Thermal magnetization of the spin-½ transverse-field Ising antiferromagnet on the honeycomb lattice with two types of bond at T = 8

The infinite honeycomb lattice has sites A and B in each cell (x,y). With a bare letter meaning cell 0, the bonds of type 1 are the translates of A–B and A–B(−1,0); those of type 2 are the translates of A–B(0,−1). Each site has Pauli matrices X, Y, Z, and H is the sum of XᵢXⱼ over bonds of type 1, 2 XᵢXⱼ over bonds of type 2 and −2 Zᵢ over sites. Bound ⟨Z₁⟩, where spin 1 is on A, in any equilibrium state at temperature T = 8 that has all of H's symmetries.

Bounds are rounded outwards (lower ones down, upper ones up), unless marked "about". Gaps come from the printed numbers.

In equilibrium no local operator a can lower the free energy, which gives the energy–entropy balance ⟨a†[H,a]⟩/T ≥ ⟨a†a⟩ ln(⟨a†a⟩/⟨aa†⟩). The right side is convex, and so at least its tangent (1 + t)⟨a†a⟩ − c⟨aa†⟩ whenever c ≥ eᵗ.

Number the nearby sites 2 = B(0,−1), 3 = B, 4 = B(−1,0), 5 = A(0,−1), 6 = A(1,−1). Then [H, X₁] = −4iY₁ and [H, Z₁] = −2iY₁X₃ − 2iY₁X₄ − 4iY₁X₂, and so on. Symmetry, with complex conjugation, reduces the averages needed below to m₁ = ⟨Z₁⟩, m₂ = ⟨X₁X₂⟩ and m₃ = ⟨X₁X₃⟩. Each inequality is scaled to whole numbers.

For a lower bound:
a = X₂ + iY₂ has ⟨a†a⟩ = 2 − 2m₁, ⟨aa†⟩ = 2 + 2m₁ and ⟨a†[H,a]⟩ = −8 + 8m₁ − 4m₂ − 4m₃, and with t = 0, c = 1 gives −2 + 10m₁ − m₂ − m₃ ≥ 0.
As no m exceeds 1 in size, m₁ ≥ 0.

For an upper bound:
a = X₂ − iY₂ has ⟨a†a⟩ = 2 + 2m₁, ⟨aa†⟩ = 2 − 2m₁ and ⟨a†[H,a]⟩ = 8 + 8m₁ − 4m₂ − 4m₃, and with t = 1, c = 11/4 gives 5 − 17m₁ − m₂ − m₃ ≥ 0.
As no m exceeds 1 in size, m₁ ≤ 7/17, about 0.412.

Imposing this for every a on k connected sites, at 12 equally spaced t up to ±0.6875, with stationarity and positive density matrices on k + 1 sites, is a semidefinite program. Gaps are relative to the last interval's midpoint, 0.237.
k | shapes of k sites | unknown averages | m₁ ≥ | m₁ ≤ | gap | time
1 | 1 | 7 | 0.126 | 0.361 | 99.2% | 0.06 s
2 | 2 | 25 | 0.197 | 0.270 | 31% | 0.2 s
3 | 2 | 183 | 0.214 | 0.259 | 19% | 3 s

At k = 3, the range is [−0.891, 0.891] without the balance inequalities, [0.214, 0.421] with only the negative t, [0.176, 0.259] with only the positive t, and [0.212, 0.263] with four t up to ±0.5625. Leaving out stationarity gives [0.207, 0.267]. At other temperatures, with the t spaced to suit, it is [0.061, 0.064] at T = 32, [0.118, 0.128] at T = 16, [0.337, 0.476] at T = 4 and [0.437, 0.707] at T = 2.